Two-sided bounds on the π ionization energies of 1,3,5-triazine

1,3,5-Triazine, C₃H₃N₃, is the planar ring N–CH–N–CH–N–CH, numbered 1 to 6 in that order. The ring atoms lie on a circle in the yz plane, with z pointing from its centre to N1 and numbers increasing from +z towards +y, and outside bonds are radial. Its bonds, and their symmetric copies, are N1–C2 = 1.33 and C–H = 1.09 Å. Ĥ is the Coulomb Hamiltonian of 6 π electrons (36 more are frozen) in 6 orbitals: π₁² π₂² π₃² of Hartree–Fock (RHF) in cc-pVDZ, and the 3 virtual π combinations closest to the STO-3G space. Its rounded integrals define a finite-basis problem, not the continuum one. Energies are in eV, with totals counted from E(RHF) = −278.705 Eh. The Fock levels are π₁ −16.42, π₂ −11.65, π₃ −11.65, π₄ 4.94, π₅ 4.94 and π₆ 11.28. Percentages are uncertified weights of vectors in excitations i → a of the RHF determinant (only the largest are listed).

ψ is the lowest of 95 ¹A₁ states (in C₂v). Bound the vertical ionization energies I₁ ≤ I₂ ≤ …, counted within each symmetry, to ²B₁ states of C₃H₃N₃⁺ in the same orbitals, with trial spaces of up to n + 1 holes and n particles (1h, 2h1p, …) and sharp floors under higher levels. Bounds are rounded outwards. Widths are taken from the printed bounds; other table entries, intermediate steps and diagnostics use unrounded values.

As exceptions, the intervals for I + ε and comparisons between bounds come from the printed numbers. In the tables, the Ritz value θ₁ is an upper bound, and so is rounded up.

A converged Temple bound fixes ψ's energy at −2.0315. Counted from there, Ritz values θ_j are upper bounds on I_j. Let W be the Gram matrix of their residuals, with W₁₁ = σ₁². Let β_m be level m + 1, rounded down after an untimed diagonalization and proved by a Cholesky factorization, so that I_(m+1) ≥ β_m. If θ_m < β_m, the eigenvalues of the m×m matrix θ_j δ_jk − W_jk/√((β_m − θ_j)(β_m − θ_k)) are lower bounds on I₁ to I_m (Lehmann; Temple for m = 1).

²B₁ has 108 states, beginning with 90% π₃ hole, 71% π₁ hole, 48% π₂ π₃ → π₄ and 31% π₃² → π₅, and β₁ = 15.09, β₂ = 18.60 and β₃ = 20.01. The bare π₃ hole has θ = 11.649 + 2.031, and 33% of its variance is from 2h1p terms; its largest part is 15% π₁ π₂ π₃ → π₄ π₆. At 3h2p, θ₁ = 11.711, θ₂ = 15.213, W₁₁ = 3.140, W₂₂ = 4.280 and |W₁₂| = 0. Temple gives I₁ ≥ 11.711 − 3.140/(15.09 − 11.711) ≈ 10.78. For m = 2 the diagonal is 11.711 − 3.140/6.889 = 11.26 and 15.213 − 4.280/3.387 = 13.95, so I₁ ≥ 11.25 and I₂ ≥ 13.94.
space | size | ms | θ₁ | σ₁ | I₁ ≥ (m = 1) | I₁ ≥ (m = 2) | I₁ ≥ (m = 3) | I₂ without β₁
1h | 2 | 0.4 | 13.69 | 6.44 | −15.78 | −296 | – | [5.24, 18.45]
2h1p | 16 | 0.4 | 12.75 | 5.25 | 0.96 | 2.46 | – | [8.03, 16.47]
3h2p | 54 | 0.6 | 11.72 | 1.77 | 10.78 | 11.25 | −0.01 | [13.94, 15.22]
4h3p | 92 | 0.9 | 11.66 | 0.963 | 11.38 | 11.51 | 11.54 | [14.88, 15.13]
5h4p | 106 | 1 | 11.6345 | 0.101 | 11.6315 | 11.6330 | 11.6332 | [15.0942, 15.0970]
At 4h3p, m = 3 is 2.3 times as tight as Temple. At 3h2p, m = 3 is 12 times looser than Temple.

The best bounds, including those from β, compare with Koopmans' theorem (ε is the Fock level, as rounded) as follows, for the distinct tabulated levels enclosed to within 2 eV:
state | largest part | I | width/I | Koopmans' −ε | I + ε
1 ²B₁ | 90% π₃ hole | [11.6332, 11.6345] | 0.011% | 11.65 | [−0.0168, −0.0155]
2 ²B₁ | 71% π₁ hole | [15.0942, 15.0970] | 0.019% | 16.42 | [−1.3258, −1.3230]